The hyperfine ground state of an organic triplet with 8 nuclei

A spin 1, S₁, has H = Σ A S₁·I (model values, MHz) with 2 × ¹⁴N (I = 1, A = 20), 2 × ¹³C (I = 1/2, A = 10), 2 × ¹H (I = 1/2, A = −40) and 2 × ¹H (I = 1/2, A = −50). Bound the lowest energy E₀.

Bounds are rounded outwards (lower ones down, upper ones up), term by term in the sums for δ. Errors come from the printed bounds.

E₀ is at least the sum of the minima of H's parts, and for spins a ≤ b a dot product lies between −a(b+1) and ab. Nucleus by nucleus, E₀ ≥ −2×20×1×(1 + 1) − 2×10×(1/2)×(1 + 1) − 2×40×1×(1/2) − 2×50×1×(1/2) = −190.

Call the groups' total spins S₂ to S₅. A star of bonds has no sign problem, so by Perron–Frobenius the ground state has each at its largest size, K = 2×1 = 2 for S₂, 2×1/2 = 1 for S₃, 2×1/2 = 1 for S₄ and 2×1/2 = 1 for S₅. Lieb–Mattis gives its total spin, S = |2 + 1 − 1 − 1 − 1| = 0. The collinear state gives E₀ ≤ −1×(20×2 + 10×1 + 40×1 + 50×1) = −140, and group by group E₀ ≥ −20×1×(2 + 1) − 10×1×(1 + 1) − 40×1×1 − 50×1×1 = −170.

Slice the couplings into nested layers, each with one coupling to a sum of spins S(…):
  10 S₁·S₂ ≥ −10×1×(2 + 1) = −30
  10 S₁·S(2,3) ≥ −10×1×(3 + 1) = −40
  −40 S₁·S₄ ≥ −40×1×1 = −40
  −50 S₁·S₅ ≥ −50×1×1 = −50
So E₀ ≥ −160.

The negative couplings give at least −90, and the positive ones can be treated better. Split S₁ into 2 spins 1/2, and minimize each alone. For spin 1/2 and A > 0 the ground state has every group up and the central spin down, mixed with single flip-flops. Its energy is −ΣAK/2 − δ, where the secular equation reads δ = Σ A²K/(2ΣAK + 2δ − A). Here 2ΣAK = 100 and A²K = 20²×2 = 800, 10²×1 = 100. The right side falls with δ, so upper and lower bounds alternate, starting from half the largest A:
  δ ≤ 10 gives δ ≥ 800/100 + 100/110 ≥ 8 + 0.909 = 8.909
  δ ≥ 8.909 gives δ ≤ 800/97.818 + 100/107.818 ≤ 8.179 + 0.928 = 9.107
  δ ≤ 9.107 gives δ ≥ 800/98.214 + 100/108.214 ≥ 8.1454 + 0.924 = 9.0694
  δ ≥ 9.0694 gives δ ≤ 800/98.1388 + 100/108.1388 ≤ 8.1518 + 0.9248 = 9.0766
So E₀ ≥ −90 − 2×(100/4 + 9.0766) = −158.1532.

From above, couple spins of sizes a and b to c (a ⊗ b → c), step by step. In a coupled state Sᵢ acts as gᵢS(X) (projection theorem), with g = 1 at first. Joining X to Y adds the energy G times the product S(X)·S(Y), where G = Σ A gᵢgⱼ over the bonds between them:
  Align S(1,4,5) to 3: g = 1/3, inner bonds −40×1 − 50×1 = −90.
  Align S(2,3) to 3: g = 1/3 for spin 1 and 2/3 for spin 2.
  S(1,4,5) with S(2,3), 3 ⊗ 3 → 0: product (0 − 12 − 12)/2 = −12, G = 20×(1/3)×(2/3) + 10×(1/3)×(1/3) = 50/9, energy −200/3.
So E₀ ≤ −90 − 200/3 = −470/3, with S = 0.

Diagonalizing 71 states certifies −157.01 ≤ E₀ ≤ −157.00 MHz. Measured from the upper end, and relative to the 17 that it gains below the collinear state, the errors are 194% for nuclei, 76% for groups, 18% for layers, 6.8% for δ and 2.0% for the coupled state.